A ring of 17 squares around 1/4 of a flux quantum

A B · · ·
C D E F G
H I ○ J ·
K L M N ·
O P · Q ·

A flux f = 1/4 threads the hole ○, and the lettered unit squares are field-free, with Neumann walls. Bound the lowest eigenvalue λ₁ of the continuum magnetic Laplacian.

Bounds, including those on the difference between two levels, are rounded outwards (lower ones down, upper ones up). Gaps and that difference come from the printed bounds.

For an upper bound, let ψ have constant modulus, and let its phase change only across the strips from the hole to the outside: E, J and M of length 1; HI of length 2. They add like resistors, to Σ1/length = 7/2, so λ₁ ≤ (π/2)²/(17×7/2) ≤ 0.0415.

From below, split ψ into its means on the squares and a remainder, which costs at least π². That gives 1/λ₁ ≤ 1/a + 1/π², where a is the lowest level of the squares' graph Laplacian, with the phase π/2 on LM. Less 0.0192, that matrix has these Gaussian pivots:

square | neighbours | diagonal | pivot
A | B C | 1.9808 | 1.981
B | A D | 1.9808 | 1.476
C | A D H | 2.9808 | 2.303
D | B C E I | 3.9808 | 2.521
E | D F | 1.9808 | 1.584
F | E G J | 2.9808 | 2.350
G | F | 0.9808 | 0.555
H | C I K | 2.9808 | 2.362
I | D H L | 2.9808 | 1.704
J | F N | 1.9808 | 1.187
K | H L O | 2.9808 | 2.361
L | I K M P | 3.9808 | 2.612
M | L N | 1.9808 | 1.598
N | J M Q | 2.9808 | 1.492
O | K P | 1.9808 | 1.385
P | L O | 1.9808 | 0.248
Q | N | 0.9808 | 0.00024

All 17 are positive, so a > 0.0192 and λ₁ ≥ 0.0191. On Crouzeix–Raviart triangles of diameter h:

h | edges | Liu's bound | linear Ritz | gap/Ritz | time
1 | 115 | 0.0216 | 0.0290 | 26% | 10 ms
1/2 | 434 | 0.0234 | 0.0264 | 11% | 20 ms
1/4 | 1684 | 0.0242 | 0.0255 | 5.1% | 40 ms
1/8 | 6632 | 0.02456 | 0.02504 | 1.9% | 0.1 s

Given Liu's bound on a higher level, Lehmann–Goerisch with quartic elements encloses two.

f | graph bound | given | λ₁ | λ₂ | strips' bound
1/10 | 0.00316 | λ₃ ≥ 0.401 | 0.004104 to 0.004105 | 0.2772 to 0.2773 | 2π²/2975 ≤ 0.00664
1/5 | 0.0123 | λ₃ ≥ 0.434 | 0.01611 to 0.01612 | 0.2388 to 0.2389 | 8π²/2975 ≤ 0.0266
1/4 | 0.0191 | λ₃ ≥ 0.451 | 0.02479 to 0.02480 | 0.2181 to 0.2182 | π²/238 ≤ 0.0415
3/10 | 0.0269 | λ₃ ≥ 0.467 | 0.03493 to 0.03494 | 0.1977 to 0.1978 | 18π²/2975 ≤ 0.0598
2/5 | 0.0441 | λ₃ ≥ 0.495 | 0.05730 to 0.05731 | 0.1610 to 0.1612 | 32π²/2975 ≤ 0.107
9/20 | 0.0512 | λ₃ ≥ 0.504 | 0.06666 to 0.06667 | 0.1480 to 0.1481 | 81π²/5950 ≤ 0.135
1/2 | 0.0542 | λ₃ ≥ 0.507 | 0.07060 to 0.07062 | 0.1429 to 0.1430 | 2π²/119 ≤ 0.166

At f = 1/2 they avoid crossing by 0.0722 to 0.0724, and the lower quartic state has these probabilities, in percent and uncertified:

9.5 8.6   ·   ·   ·
9.2 7.6 3.6 1.0 0.7
9.2 7.9   ○ 0.2   ·
9.3 7.7 3.9 1.3   ·
9.7 8.8   · 1.8   ·